Is there a complete gap above band 1 of a rectangular lattice with plane group pm?

An atom in the infinite continuum has H = −∇² + V with

V = cos y − 0.5 sin y − 0.8 cos x sin y.

The coordinates are the phases bᵢ·r of the cell's reciprocal basis, so ∇² = ∂x² + 1.5∂y², with energies in units of ħ²b₁²/2m. Reciprocal vectors G = (h, j) have integer entries, and |G|² = h² + 1.5j². Bound Δ = min E₂(k) − max E₁(k), over the whole Brillouin zone of the primitive cell.

Bounds are rounded outwards (lower ones down, upper ones up), and squared distances are rounded up. Percentages and bounds on Δ come from the printed numbers, unless marked “before rounding” or “by slope”.

Term by term V ≥ −(1×1 + 0.5×1 + 0.8×1) = −2.3, and subdividing the cell proves V ≥ v = −1.65. Treated as separate oscillators (uncertified), the wells give Δ ≈ 0.14.

well at (in units of π) | per primitive cell | V | curvatures κ | quanta √(2κ) | lowest level
(0, 0.71) | 1 | −1.64 | 0.634, 2.46 | 1.13, 2.22 | 0.04
(1, 1.09) | 1 | −1.04 | 0.230, 1.57 | 0.678, 1.77 | 0.18

Symmetry and time reversal leave 1/4 of the zone, a quadrilateral with corners Γ = (0, 0), X = (1/2, 0), Y = (0, 1/2) and S = (1/2, 1/2), where |k|² ≤ 5/8. Plane waves up to a cutoff give upper bounds. On the rest H(k) ≥ d(G) = (|G| − |k|max)² − 1.65. If every d exceeds 0.6, subtracting Σ V|G⟩⟨G|V/(d − 0.6) over them (Schur) gives a lower matrix, whose levels below 0.6 are lower bounds at every k. Where a coarse search puts the edges, the two matrices give:

G² up to | waves | least d | E₁ at S | E₂ at X
4 | 11 | (√5.5 − 0.791)² − 1.65 ≈ 0.8 | [−1.488, −0.124] | [−0.417, −0.042]
9 | 23 | (√10 − 0.791)² − 1.65 ≈ 4.0 | [−0.1949, −0.1892] | [−0.0595, −0.0574]
17.5 | 51 | (√22 − 0.791)² − 1.65 ≈ 13.6 | [−0.192501, −0.192495] | [−0.058278, −0.058277]

With 51 waves, the symmetry points and corners show that Δ ≤ −0.058 + 0.193 = 0.135:

k | levels for V = 0 | E₁ | E₂
Γ | 0, 1 (×2) | [−0.411, −0.410] | [0.519, 0.520]
X | 1/4 (×2) | [−0.249, −0.248] | [−0.059, −0.058]
Y | 3/8 (×2) | [−0.340, −0.339] | [0.489, 0.490]
S | 5/8 (×4) | [−0.193, −0.192] | [0.031, 0.032]

In between, use that H(k) − |k|² is affine in k. Cut the domain into six cells and freeze the lowest state of each centre. Its energy is at least E₁ and convex in k, so the corners prove E₁ ≤ −0.115:

corners | top Ritz value there
Γ, Y, (1/4, 1/4) | −0.338, −0.228, −0.318
Γ, X, (1/4, 1/4) | −0.393, −0.178, −0.293
(1/4, 1/4), Y, (1/4, 1/2) | −0.269, −0.319, −0.269
(1/4, 1/4), (1/4, 1/2), S | −0.265, −0.267, −0.127
(1/4, 1/4), X, (1/2, 1/4) | −0.283, −0.196, −0.189
(1/4, 1/4), (1/2, 1/4), S | −0.274, −0.189, −0.115

For E₂, cut the domain afresh, and in each cell add to the lower matrix a large multiple of the projector on the centre's lowest state. That has rank one, so the least eigenvalue μ is still at most E₂. For any point c, μ − |k − c|² is concave in k, so its least value at the corners bounds the whole cell. With rounded entries this gives E₂ ≥ −0.095:

corners | μ there | c | squared distance to c | least difference
Γ, Y, S | 0.501, 0.464, −0.045 | (0.47, 0.47) | 0.553, 0.223, 0.003 | −0.052
Γ, (1/4, 0), (1/4, 1/4) | 0.518, 0.165, 0.195 | (0.25, 0.08) | 0.073, 0.010, 0.044 | 0.151
(1/4, 0), (3/8, 1/8), (1/4, 1/4) | 0.165, 0.022, 0.197 | (3/8, 1/8) | 0.040, 0, 0.040 | 0.022
(1/4, 0), X, (3/8, 1/8) | 0.155, −0.095, 0.026 | X | 0.063, 0, 0.040 | −0.095
(1/4, 1/4), X, (1/2, 1/4) | 0.169, −0.080, −0.041 | (0.5, 0.07) | 0.112, 0.008, 0.049 | −0.090
(1/4, 1/4), (1/2, 1/4), S | 0.162, −0.038, 0.009 | (0.5, 0.31) | 0.068, 0.006, 0.055 | −0.046

Conversely, E₁ ≥ −0.1925006 at S and E₂ ≤ −0.0582772 at X, so Δ ≤ 0.1342234. The slack is the distance to that, as a share of its size. Now bisect the worst cell repeatedly, each half keeping its parent's bound if that is better. Here the corner values and distances aren't rounded. For comparison, the last column uses only that √(E + 1.65) has slope at most 1 in k, with at least as many cells.

cells | max E₁ ≤ | min E₂ ≥ | Δ ≥ | slack | time | Δ ≥, by slope
2 + 2 | 0.036 | −0.162 | −0.198 | 248% | 13 ms | −1.806
6 + 6 | −0.115 | −0.095 | 0.020 | 85% | 55 ms | −0.896
24 + 24 | −0.1907 | −0.0586 | 0.1321 | 1.6% | 0.3 s | −0.311
100 + 100 | −0.1924959 | −0.0582777 | 0.1342182 | 0.0039% | 1.0 s | −0.012

So 0.1342182 ≤ Δ ≤ 0.1342234, and the gap is complete. Before rounding, the cutoff's uncertainty in the two levels behind the upper bound makes up nearly all of this interval. Discarding the cells whose bounds rule them out puts the maximum within 0.0075 of S and the minimum within 0.0024 of X, up to symmetry, so the gap is indirect. The oscillator estimate is about 1.0 times the gap.

The same proof at other depths gives:

V scaled by | max E₁ | min E₂ | Δ
0.25 | [0.446, 0.447] | [0.227, 0.228] | [−0.220, −0.218]
0.5 | [0.248, 0.249] | [0.163, 0.165] | [−0.086, −0.083]
0.75 | [0.034, 0.035] | [0.066, 0.067] | [0.031, 0.033]
1 | [−0.1925006, −0.1924959] | [−0.0582777, −0.0582772] | [0.1342182, 0.1342234]

The gap opens between 0.5 and 0.75 times this depth.